Order of two Bloch levels at M in a tetragonal lattice with space group P4mm

A particle in the infinite continuum has H = −∇² + V, with

V = −0.4 C₁ + 0.3 C₂ − 0.4 C₃
C₁ = cos x + cos y
C₂ = cos z
C₃ = cos x sin z + cos y sin z

The coordinates are the phases bᵢ·r of the cell's reciprocal basis, so ∇² = ∂x² + ∂y² + 1.5∂z², with energies in units of ħ²b₁²/2m. Reciprocal vectors G = (h, j, l) have integer entries, and |G|² = h² + j² + 1.5l².

At Bloch vector k = (1/2, 1/2, 0), sector A is even under (x, y, z) → (−y, −x, z), and odd under (−x, y, z). Sector B is even under (−x, y, z) and (−y, −x, z). Bound their lowest levels, E_A and E_B, and Δ = E_B − E_A.

Bounds are rounded outwards (lower ones down, upper ones up). Percentages and bounds on Δ come from the printed numbers.

Term by term V ≥ −(0.4×2 + 0.3×1 + 0.4×2) = −1.9, and subdividing the cell proves V ≥ v = −1.66.

Sector A has symmetrized waves of kinetic energy 0.5, 2, 2, …, of which eight are needed.

function | kinetic energy t | mean square
f₁ = sin(x/2) sin(y/2) | 0.5 | 1/4
f₂ = sin(x/2) sin(y/2) cos z | 2 | 1/8
f₃ = sin(x/2) sin(y/2) sin z | 2 | 1/8
f₄ = sin(3x/2) sin(y/2) + sin(x/2) sin(3y/2) | 2.5 | 1/2
f₅ = sin(3x/2) sin(y/2) sin z + sin(x/2) sin(3y/2) sin z | 4 | 1/4
f₆ = sin(x/2) sin(y/2) cos 2z | 6.5 | 1/8
f₇ = sin(x/2) sin(y/2) sin 2z | 6.5 | 1/8
f₈ = sin(3x/2) sin(y/2) cos 2z + sin(x/2) sin(3y/2) cos 2z | 8.5 | 1/4

C₁f₁ = −f₁ + (1/2) f₄
C₂f₁ = f₂
C₃f₁ = −f₃ + (1/2) f₅
Vf₁ = 0.4 f₁ + 0.3 f₂ + 0.4 f₃ − 0.2 f₄ − 0.2 f₅
C₁f₃ = −f₃ + (1/2) f₅
C₂f₃ = (1/2) f₇
C₃f₃ = −(1/2) f₁ + (1/4) f₄ + (1/2) f₆ − (1/4) f₈
Vf₃ = 0.2 f₁ + 0.4 f₃ − 0.1 f₄ − 0.2 f₅ − 0.2 f₆ + 0.15 f₇ + 0.1 f₈

So f₁ has energy θ = 0.5 + 0.4 = 0.9, and squared couplings (after normalization) w₂ = 0.3²/2 = 0.045, w₃ = 0.4²/2 = 0.08, w₄ = 0.2²×2 = 0.08 and w₅ = 0.2² = 0.04. Orthogonal to f₁ and f₃, H ≥ t + v ≥ 2 − 1.66 = 0.34. So E = 0.247 is a lower bound if the Schur complement of H − E on f₁ and f₃ is nonnegative. Each other function lowers that by at most the product of its couplings over t + v − E, which leaves 1/4 × [[a, b], [b, c]], with
a = 0.653 − 0.045/0.093 − 0.08/0.593 − 0.04/2.093 ≥ 0.0151
c = 1.0765 − 0.02/0.593 − 0.04/2.093 − 0.03125/4.593 − 0.01/6.593 ≥ 1.0153
|b| = |0.2 − 0.04/0.593 − 0.04/2.093| ≤ 0.1135
As a > 0 and ac ≥ b², E_A ≥ 0.247. From above, f₁ + u f₃ has energy (0.9 + 0.4 u + 1.2 u²)/(1 + 0.5 u²), and u = −0.26 gives E_A ≤ 0.849.

Sector B starts at t = 0.5, 2, 2, …, of which eight are needed.

function | t | mean square
g₁ = cos(x/2) cos(y/2) | 0.5 | 1/4
g₂ = cos(x/2) cos(y/2) cos z | 2 | 1/8
g₃ = cos(x/2) cos(y/2) sin z | 2 | 1/8
g₄ = cos(3x/2) cos(y/2) + cos(x/2) cos(3y/2) | 2.5 | 1/2
g₅ = cos(3x/2) cos(y/2) sin z + cos(x/2) cos(3y/2) sin z | 4 | 1/4
g₆ = cos(x/2) cos(y/2) cos 2z | 6.5 | 1/8
g₇ = cos(x/2) cos(y/2) sin 2z | 6.5 | 1/8
g₈ = cos(3x/2) cos(y/2) cos 2z + cos(x/2) cos(3y/2) cos 2z | 8.5 | 1/4

C₁g₁ = g₁ + (1/2) g₄
C₂g₁ = g₂
C₃g₁ = g₃ + (1/2) g₅
Vg₁ = −0.4 g₁ + 0.3 g₂ − 0.4 g₃ − 0.2 g₄ − 0.2 g₅
C₁g₃ = g₃ + (1/2) g₅
C₂g₃ = (1/2) g₇
C₃g₃ = (1/2) g₁ + (1/4) g₄ − (1/2) g₆ − (1/4) g₈
Vg₃ = −0.2 g₁ − 0.4 g₃ − 0.1 g₄ − 0.2 g₅ + 0.2 g₆ + 0.15 g₇ + 0.1 g₈

Here θ = 0.5 − 0.4 = 0.1, and w₂ = 0.3²/2 = 0.045, w₃ = 0.4²/2 = 0.08, w₄ = 0.2²×2 = 0.08 and w₅ = 0.2² = 0.04. Keeping g₁ and g₃, with E = −0.164 below 2 − 1.66:
a = 0.264 − 0.045/0.504 − 0.08/1.004 − 0.04/2.504 ≥ 0.079
c = 0.882 − 0.02/1.004 − 0.04/2.504 − 0.03125/5.004 − 0.01/7.004 ≥ 0.8384
|b| = |−0.2 − 0.04/1.004 − 0.04/2.504| ≤ 0.2559
As a > 0 and ac ≥ b², E_B ≥ −0.164. From above, g₁ + u g₃ has energy (0.1 − 0.4 u + 0.8 u²)/(1 + 0.5 u²), and u = 0.26 gives E_B ≤ 0.049.

So far −1.013 ≤ Δ ≤ −0.198, which already puts B lower. Now let P project on a sector's n functions of least kinetic energy, listed above or not. Ritz's upper bound ignores the rest. Schur's lower bound keeps the couplings to them, but lowers V to −1.66 among them. Aronszajn's lowers W = V + 1.66 ≥ 0 to WP(PWP)⁻¹PW, and also bounds the second level, which Temple's inequality needs.

sector | n | Ritz (upper) | Schur | Aronszajn | Temple | (upper − best lower)/splitting | time
A | 1 | 0.90 | 0.14 | 0.20 | no bound | 85% | 4 ms
A | 3 | 0.83 | 0.56 | 0.59 | 0.47 | 29% | 2 ms
A | 7 | 0.7829 | 0.7813 | 0.7813 | 0.7782 | 0.19% | 3 ms
A | 17 | 0.781827 | 0.781813 | 0.781813 | 0.781750 | 0.0017% | 4 ms
B | 1 | 0.10 | −0.22 | −0.17 | −0.93 | 33% | 4 ms
B | 3 | 0.03 | −0.12 | −0.10 | −0.15 | 16% | 4 ms
B | 7 | −0.0411 | −0.0434 | −0.0433 | −0.0484 | 0.27% | 4 ms
B | 17 | −0.042928 | −0.042961 | −0.042960 | −0.043120 | 0.0039% | 4 ms
B | 38 | −0.04295627 | −0.04295640 | −0.04295640 | −0.04295757 | 1.6×10⁻⁵% | 6 ms

Hence −0.82478340 ≤ Δ ≤ −0.82476927, and B is lower. Among all the levels at this k (uncertified), E_A is band 4 and E_B is band 1.

First-order perturbation theory gives Δ = −0.8. Second order gives 0.9 − 0.125/1.5 − 0.08/2 − 0.04/3.5 ≈ 0.7652 for A, which is provably too low, by about 2.0% of |Δ|. For B it gives 0.1 − 0.125/1.5 − 0.08/2 − 0.04/3.5 ≈ −0.0348, which is provably too high, by about 0.99% of |Δ|.

Against E_A ≈ 0.781815 (from a more precise calculation), at n = 7 the Ritz value, 0.782892, is 0.001077 too high and the Schur bound, 0.781302, is 0.000513 too low. The omitted part of the state has mean kinetic energy 6.7 and mean potential 0.3 (uncertified), where the bound assumes −1.66. Giving every omitted function the least of their kinetic energies, 6, makes the Schur bound 0.780945, which multiplies its error by 1.7. Using the floor −1.9 instead makes the Schur bound 0.781204, which multiplies its error by 1.2.